Casimir bounds for Fe₁₃ as a ring of 12 with one edge capped

All 13 sites are Fe³⁺ (s = 5/2). H = Σ J Sᵢ·Sⱼ over 14 bonds (model values, cm⁻¹):
J = 50 on 1–13, 2–13, 3–4, 11–12
J = 30 on 1–12, 2–3, 5–6, 6–7, 8–9, 9–10
J = 20 on 1–2, 4–5, 7–8, 10–11
Bound E₀, the lowest of its 1.3×10¹⁰ energies, by splitting H into solvable pieces.

Bounds, including those in the coupled state's steps, are rounded outwards (lower ones down, upper ones up). Gaps, the slack and its shares come from the printed numbers.

If H is a sum of pieces, E₀ is at least the sum of their lowest eigenvalues. S(A) sums the spins on the sites A, so S(A)² = Σ s(s+1) + 2Σ Sᵢ·Sⱼ. Two such spins of sizes a and b, coupled to c (written a ⊗ b → c), have S(A)·S(B) = [c(c+1) − a(a+1) − b(b+1)]/2. Images are under (1 2)(3 12)(4 11)(5 10)(6 9)(7 8).

Minimizing each bond, E₀ ≥ −4×20×(5/2)×(5/2 + 1) − 6×30×(5/2)×(5/2 + 1) − 4×50×(5/2)×(5/2 + 1) = −4025. That would need S₁·S(2,12,13) = −3×8.75 = −26.25, below its minimum −21.25.

A star is a site with some of its neighbours. A linear program shares the couplings among stars:
  10 S₁·S(2,13) ≥ −10×(5/2)×(5 + 1) = −150; likewise S₂·S(1,13)
  30 S₃·S(2,4) ≥ −30×(5/2)×(5 + 1) = −450; likewise S₁₂·S(1,11)
  20 S₄·S(3,5) ≥ −20×(5/2)×(5 + 1) = −300; likewise S₁₁·S(10,12)
  30 S₆·S(5,7) ≥ −30×(5/2)×(5 + 1) = −450; likewise S₉·S(8,10)
  40 S₁₃·S(1,2) ≥ −40×(5/2)×(5 + 1) = −600
  20 S₇·S₈ ≥ −20×(5/2)×(5/2 + 1) = −175
Pairs in several pieces get their full J: 2×10 = 20 on 1–2; 40 + 10 = 50 on 1–13; 30 + 20 = 50 on 3–4 (and pairs equivalent by symmetry). So E₀ ≥ −2×150 − 2×450 − 2×300 − 2×450 − 600 − 175 = −3475. No weights do better: ⟨Sᵢ·Sⱼ⟩ = −7.5 on 1–2, 1–13, 2–13; −6.25 on 1–12, 2–3, 4–5, 6–7, 8–9, 10–11; −8.75 on 3–4, 5–6, 7–8, 9–10, 11–12 obeys all such inequalities at this energy. But it makes S(1,2,13)² = 26.25 + 2×(−3×7.5) = −18.75, below its minimum 0.75.

Adding triangles:
  10 S(1,2,13)² ≥ 10×(1/2)×(3/2) = 7.5
  30 S₃·S(2,4) ≥ −30×(5/2)×(5 + 1) = −450; likewise S₁₂·S(1,11)
  20 S₄·S(3,5) ≥ −20×(5/2)×(5 + 1) = −300; likewise S₁₁·S(10,12)
  30 S₆·S(5,7) ≥ −30×(5/2)×(5 + 1) = −450; likewise S₉·S(8,10)
  30 S₁₃·S(1,2) ≥ −30×(5/2)×(5 + 1) = −450
  20 S₇·S₈ ≥ −20×(5/2)×(5/2 + 1) = −175
Pairs in several pieces get their full J: 30 + 20 = 50 on 1–13, 3–4 (and pairs equivalent by symmetry). Subtract the squares' s(s+1) terms, 30×8.75 = 262.5. So E₀ ≥ 7.5 − 2×450 − 2×300 − 2×450 − 450 − 175 − 262.5 = −3280.

S(A)², S(B)² and S(A)·S(B) commute, so mixed pieces are solvable too, bonded or not:
  30 S₃·S(2,4) ≥ −30×(5/2)×(5 + 1) = −450; likewise S₁₂·S(1,11)
  20 S₄·S(3,5) ≥ −20×(5/2)×(5 + 1) = −300; likewise S₁₁·S(10,12)
  30 S₆·S(5,7) ≥ −30×(5/2)×(5 + 1) = −450; likewise S₉·S(8,10)
  50 S₁₃·S(1,2) + 10 S(1,2)² is least at 5/2 ⊗ 5 → 5/2: 50×(−15) + 10×30 = −450
  20 S₇·S₈ ≥ −20×(5/2)×(5/2 + 1) = −175
Pairs in several pieces get their full J: 30 + 20 = 50 on 3–4 (and pairs equivalent by symmetry). Subtract the squares' s(s+1) terms, 20×8.75 = 175. So E₀ ≥ −2×450 − 2×300 − 2×450 − 450 − 175 − 175 = −3200.

Any state's mean energy bounds E₀ from above. A collinear state with 3, 5, 7, 9, 12, 13 down frustrates 1–2, 10–11 and gives −4×312.5 − 6×187.5 − 2×125 + 2×125 = −2375. In a coupled state Sᵢ acts as gᵢS(A) (projection theorem), with g = 1 at first. Joining A to B adds the energy K times the product S(A)·S(B), where K = Σ J gᵢgⱼ over the bonds between them:
  Align S(1,11) to 5: g = 1/2.
  Align S(5,7) to 5: g = 1/2.
  Align S(8,10) to 5: g = 1/2.
  S(1,11) with S₁₂, 5 ⊗ 5/2 → 5/2: product (8.75 − 30 − 8.75)/2 = −15, K = 30×(1/2) + 50×(1/2) = 40, energy −600; g scales by (30 − 15)/8.75 = 12/7 and −5/7.
  S(1,11,12) with S₂, 5/2 ⊗ 5/2 → 5: product (30 − 8.75 − 8.75)/2 = 6.25, K = 20×(6/7) = 120/7, energy 750/7; g scales by 1/2 and 1/2.
  S(1,2,11,12) with S₁₃, 5 ⊗ 5/2 → 5/2: product (8.75 − 30 − 8.75)/2 = −15, K = 50×(3/7) + 50×(1/2) = 325/7, energy −4875/7; g scales by (30 − 15)/8.75 = 12/7 and −5/7.
  S(1,2,11,12,13) with S₄, 5/2 ⊗ 5/2 → 5: product (30 − 8.75 − 8.75)/2 = 6.25, K = 0, energy 0; g scales by 1/2 and 1/2.
  S(1,2,4,11,12,13) with S₃, 5 ⊗ 5/2 → 5/2: product (8.75 − 30 − 8.75)/2 = −15, K = 30×(3/7) + 50×(1/2) = 265/7, energy −3975/7; g scales by (30 − 15)/8.75 = 12/7 and −5/7.
  S(8,10) with S₉, 5 ⊗ 5/2 → 5/2: product (8.75 − 30 − 8.75)/2 = −15, K = 2×30×(1/2) = 30, energy −450; g scales by (30 − 15)/8.75 = 12/7 and −5/7.
  S(5,7) with S₆, 5 ⊗ 5/2 → 5/2: product (8.75 − 30 − 8.75)/2 = −15, K = 2×30×(1/2) = 30, energy −450; g scales by (30 − 15)/8.75 = 12/7 and −5/7.
  S(1,2,3,4,11,12,13) with S(8,9,10), 5/2 ⊗ 5/2 → 3: product (12 − 8.75 − 8.75)/2 = −2.75, K = 20×(216/343)×(6/7) > 10.795, energy < −29.68; g scales by 1/2 and 1/2.
  S(1,2,3,4,8…13) with S(5,6,7), 3 ⊗ 5/2 → 1/2: product (0.75 − 12 − 8.75)/2 = −10, K = 2×20×(3/7)×(6/7) = 720/49, energy −7200/49.
So E₀ ≤ −600 + 750/7 − 4875/7 − 3975/7 − 2×450 − 29.68 − 7200/49 < −2833.7, with S = 1/2.

method | certified E₀ | relative gap to −3038.4
14 bonds | ≥ −4025.0 | 32%
+ 19 stars | ≥ −3475.0 | 14%
+ 1 triangle | ≥ −3280.0 | 8.0%
8 pieces as above | ≥ −3200.0 | 5.3%
SDP, ⟨O†O⟩ ≥ 0 for O linear in the spins (42 moments, <0.1 s) | ≥ −3598.1 | 18%
SDP, O quadratic (1611 moments, 3 s) | ≥ −3058.1 | 0.65%
collinear | ≤ −2375.0 | 22%
coupled | ≤ −2833.7 | 6.7%
matrix-product state (80 multiplets kept, S = 1/2, 4 s) | ≤ −3038.4 | 0

Uncertified ⟨Sᵢ·Sⱼ⟩, averaged over images, in the matrix-product state (coupled state in brackets): 4.26 (5.36) on 1–2, −6.74 (−6.96) on 1–12, −6.91 (−6.96) on 1–13, −7.67 (−7.50) on 3–4, −6.31 (−2.58) on 4–5, −7.36 (−7.50) on 5–6, −7.14 (−7.50) on 6–7, −6.95 (−3.67) on 7–8. The last split's slack, −3038.4 + 3200 = 161.6, divides among its pieces by how far their means in that state (from unrounded correlations) exceed their minima:
piece | mean | minimum | share with images
20 S₄·S(3,5) | −279.7 | −300 | 25%
20 S₇·S₈ | −139 | −175 | 22%
30 S₃·S(2,4) | −432.3 | −450 | 22%
30 S₆·S(5,7) | −435 | −450 | 19%
50 S₁₃·S(1,2) + 10 S(1,2)² | −431 | −450 | 12%